Barta's bound for the XXZ model on a 13-site fragment of the kagome lattice

For 13 spins 1/2, H = Σ (−SᵢˣSⱼˣ − SᵢʸSⱼʸ + SᵢᶻSⱼᶻ) over 16 bonds: 1–2, 1–3, 2–3, 3–5, 3–6, 4–5, 5–6, 6–7, 7–10, 8–9, 9–10, 9–11, 10–11, 11–12, 11–13, 12–13. Bound the lowest energy E with total Sᶻ = 1/2, and the step from E to the lowest energy with Sᶻ = 3/2.

Bounds are rounded outwards (lower ones down, upper ones up) unless marked “about”. Errors and the step's range come from the printed bounds.

Every exchange element is −1/2, though the graph has odd loops, so E ≥ min Hψ/ψ for any ψ > 0 on the 1716 configurations with 6 spins down. If a counts antiparallel bonds, ψ = 1 has Hψ/ψ = 4 − a. As a is at most 12 and averages 16×2×6×7/(13×12) = 112/13, −8 ≤ E ≤ −4.615.

Take ψ = tᵃ with t = 1.31. Exchanging an antiparallel bond's spins adds −½t^(the change in a) to the diagonal energy. The worst configuration at each a:
a | configurations | down spins of the worst | Hψ/ψ
12 | 65 | {1,5,6,9,10,12} | −2 − ½(4 + 6t⁻¹ + 2t⁻²) ≥ −6.873
11 | 220 | {1,3,5,9,10,12} | −1.5 − ½(2t + 6 + 2t⁻¹ + t⁻²) ≥ −6.865
10 | 292 | {1,5,6,9,10,11} | −1 − ½(3t² + t + 2 + 3t⁻¹ + t⁻²) ≥ −6.666
9 | 362 | {1,3,5,9,10,11} | −0.5 − ½(t³ + 3t² + t + 4) ≥ −6.854
8 | 344 | {3,5,6,9,10,11} | −½(6t² + 2t) ≥ −6.459
7 | 212 | {1,2,4,9,10,11} | 0.5 − ½(t³ + 6t²) ≥ −5.773
6 | 120 | {1,2,3,9,10,11} | 1 − ½(3t³ + 3t²) ≥ −4.947
5 | 64 | {1,2,7,8,9,10} | 1.5 − ½(3t³ + 2t²) ≥ −3.589
4 | 25 | {1,2,3,11,12,13} | 2 − ½(4t³) ≥ −2.497
3 | 8 | {1…5,8} | 2.5 − ½(t³ + 2t²) ≥ −0.341
2 | 2 | {1,2,3,5,6,7} | 3 − ½(t³ + t²) ≥ 1.017
1 | 2 | {1…6} | 3.5 − ½(t³) ≥ 2.375
So E ≥ −6.873. Raising t worsens the row a = 9, and lowering it a = 12. Numerically, those values of a hold 8.6% and 34% of the true state's weight.

For comparison, H is half the sum of the stars of 1, 2, 3 and 4 bonds around every site, with the minima −(1 + 2)/4, −(2 + 2)/4, −(3 + 2)/4 and −(4 + 2)/4, so E ≥ ½(−2×0.75 − 5×1 − 4×1.25 − 2×1.5) = −7.25.

The eigenvector certifies −6.19782 ≤ E ≤ −6.19781. Barta's and Rayleigh's bounds, each optimized, with parameters counted after symmetry and errors relative to that upper end:
  tᵃ (1 parameter): −6.868 (11%) and −5.965 (3.8%)
  a factor per bond and site (12 parameters, 0.1 s): −6.515 (5.1%) and −6.092 (1.7%)
  + pairs at distance 2 (19 parameters, 0.2 s): −6.358 (2.6%) and −6.165 (0.53%)
  + all pairs (30 parameters, 0.3 s): −6.268 (1.1%) and −6.1960 (0.029%)
Rayleigh's best t is about 1.610, and at its unrounded value Barta's bound is about −9.4.

With 5 spins down, such functions give [−5.933, −5.82573]. So by them alone the step lies between −5.933 + 6.196 = 0.263 and −5.82573 + 6.268 = 0.44227. That sector's eigenvector certifies [−5.82669, −5.82668], and the two eigenvectors narrow the difference to [0.37112, 0.37114].